Ground state of a quantum tree with seven Dirichlet ends

The wires are AB, BC, CD, CE, EF, EG, GH, GI, GJ, IK, JM, KL, LN, BO, HO, HO, IO, JO, KO, LO of length 1. On each, the Hamiltonian is −d²/dx². At an end marked O, ψ = 0. At the vertices A to N, ψ is continuous and its outgoing slopes add up to zero. Bound the lowest level λ₁.

Bounds are rounded outwards (lower ones down, upper ones up), and the tabulated energies are rounded up. Gaps come from the printed bounds.

The total length is 20, and cutting AB, CD, EF, JM or LN would isolate a part from O, so rearrangement onto an interval with one free end gives λ₁ ≥ π²/1600 ≥ 0.00616.

The torsion function w solves −w″ = 1. Its vertex values, named after the vertices, obey Σ(own − neighbour's)/ℓ = Σℓ/2, summed over a vertex's wires, of lengths ℓ:

2A − 2B = 1
−2A + 6B − 2C = 3
−2B + 6C − 2D − 2E = 3
−2C + 2D = 1
−2C + 6E − 2F − 2G = 3
−2E + 2F = 1
−E + 4G − H − I − J = 2
−2G + 6H = 3
−2G + 6I − 2K = 3
−2G + 6J − 2M = 3
−2I + 6K − 2L = 3
−2K + 6L − 2N = 3
−2J + 2M = 1
−2L + 2N = 1

So (A, B, C, D, E, F, G, H, I, J, K, L, M, N) = (2801, 2484, 3700, 4017, 3648, 3965, 2328, 1093, 1505, 1798, 1236, 1252, 2115, 1569)/634.

wire | ℓ | w, with x from the first end | maximum | ∫w | ∫w²
AB | 1 | 2801/634 − x²/2 | 4.418 at A | 4.2513 | 18.096
BC | 1 | 1242/317 + 1533x/634 − x²/2 | 5.836 at C | 4.9603 | 24.913
CD | 1 | 1850/317 + x − x²/2 | 6.336 at D | 6.1693 | 38.082
CE | 1 | 1850/317 + 265x/634 − x²/2 | 5.923 at x = 265/634 | 5.8783 | 34.556
EF | 1 | 1824/317 + x − x²/2 | 6.254 at F | 6.0873 | 37.077
EG | 1 | 1824/317 − 1003x/634 − x²/2 | 5.754 at E | 4.7963 | 23.367
GH | 1 | 1164/317 − 459x/317 − x²/2 | 3.672 at G | 2.7813 | 8.053
GI | 1 | 1164/317 − 253x/317 − x²/2 | 3.672 at G | 3.1062 | 9.790
GJ | 1 | 1164/317 − 213x/634 − x²/2 | 3.672 at G | 3.3373 | 11.197
IK | 1 | 1505/634 + 24x/317 − x²/2 | 2.377 at x = 24/317 | 2.2450 | 5.056
JM | 1 | 899/317 + x − x²/2 | 3.336 at M | 3.1693 | 10.067
KL | 1 | 618/317 + 333x/634 − x²/2 | 2.087 at x = 333/634 | 2.0455 | 4.185
LN | 1 | 626/317 + x − x²/2 | 2.475 at N | 2.3081 | 5.350
BO | 1 | 1242/317 − 2167x/634 − x²/2 | 3.918 at B | 2.0423 | 5.452
HO | 1 | 1093/634 − 388x/317 − x²/2 | 1.724 at H | 0.9453 | 1.143
HO | 1 | 1093/634 − 388x/317 − x²/2 | 1.724 at H | 0.9453 | 1.143
IO | 1 | 1505/634 − 594x/317 − x²/2 | 2.374 at I | 1.2702 | 2.084
JO | 1 | 899/317 − 1481x/634 − x²/2 | 2.836 at J | 1.5013 | 2.926
KO | 1 | 618/317 − 919x/634 − x²/2 | 1.950 at K | 1.0581 | 1.438
LO | 1 | 626/317 − 935x/634 − x²/2 | 1.975 at L | 1.0707 | 1.473

For a positive function, the least value of −w″/w is a lower bound (Barta), so λ₁ ≥ 1/max w ≥ 0.1578. As a trial state, w gives λ₁ ≤ ∫w/∫w² ≈ 59.97/245.4, at most 0.2444.

Grounding one more vertex (ψ = 0 there) gives a lowest level of at most λ₂. The new torsion function peaks at 5.405 for A, 4.536 for B, 2.697 for C, 4.211 for D, 5/2 for E, 4.224 for F, 9/2 for G, 5.972 for H, 5.845 for I, 5.776 for J, 6.180 for K, 6.276 for L, 6.083 for M and 6.307 for N. With E grounded it has A = 5/2, B = 2, C = 2, D = 5/2, F = 1/2, G = 348/217, H = 449/434, I = 685/434, J = 391/217, K = 354/217, L = 394/217, M = 999/434, N = 1005/434 and peaks at A and at D, so Barta gives λ₂ ≥ 0.400.

With more digits, the energy of w is 59.969/245.45 ≈ 0.24432, and its variance is 20/245.45 − 0.24432² ≈ 0.02179. Temple's bound is 0.24432 − 0.02179/(0.4 − 0.24432), so λ₁ ≥ 0.1043, no better than Barta's 0.1578. Each further step solves −v″ = w and replaces w by v. The table gives its energy and variance, and Temple's bound both with λ₂ ≥ 0.4 and with λ₂ ≥ 0.571, which an exact count of levels proves.

step | upper | variance | lower, with 0.4 | with 0.571 | smaller gap/upper | time so far
1 | 0.2444 | 0.02179 | 0.1043 | 0.1776 | 27% | <1 ms
2 | 0.22028 | 0.00133 | 0.2128 | 0.2164 | 1.8% | 4 ms
3 | 0.21736 | 0.00017 | 0.21642 | 0.21687 | 0.23% | 7 ms
4 | 0.2169561 | 2.31×10⁻⁵ | 0.216829 | 0.216890 | 0.030% | 10 ms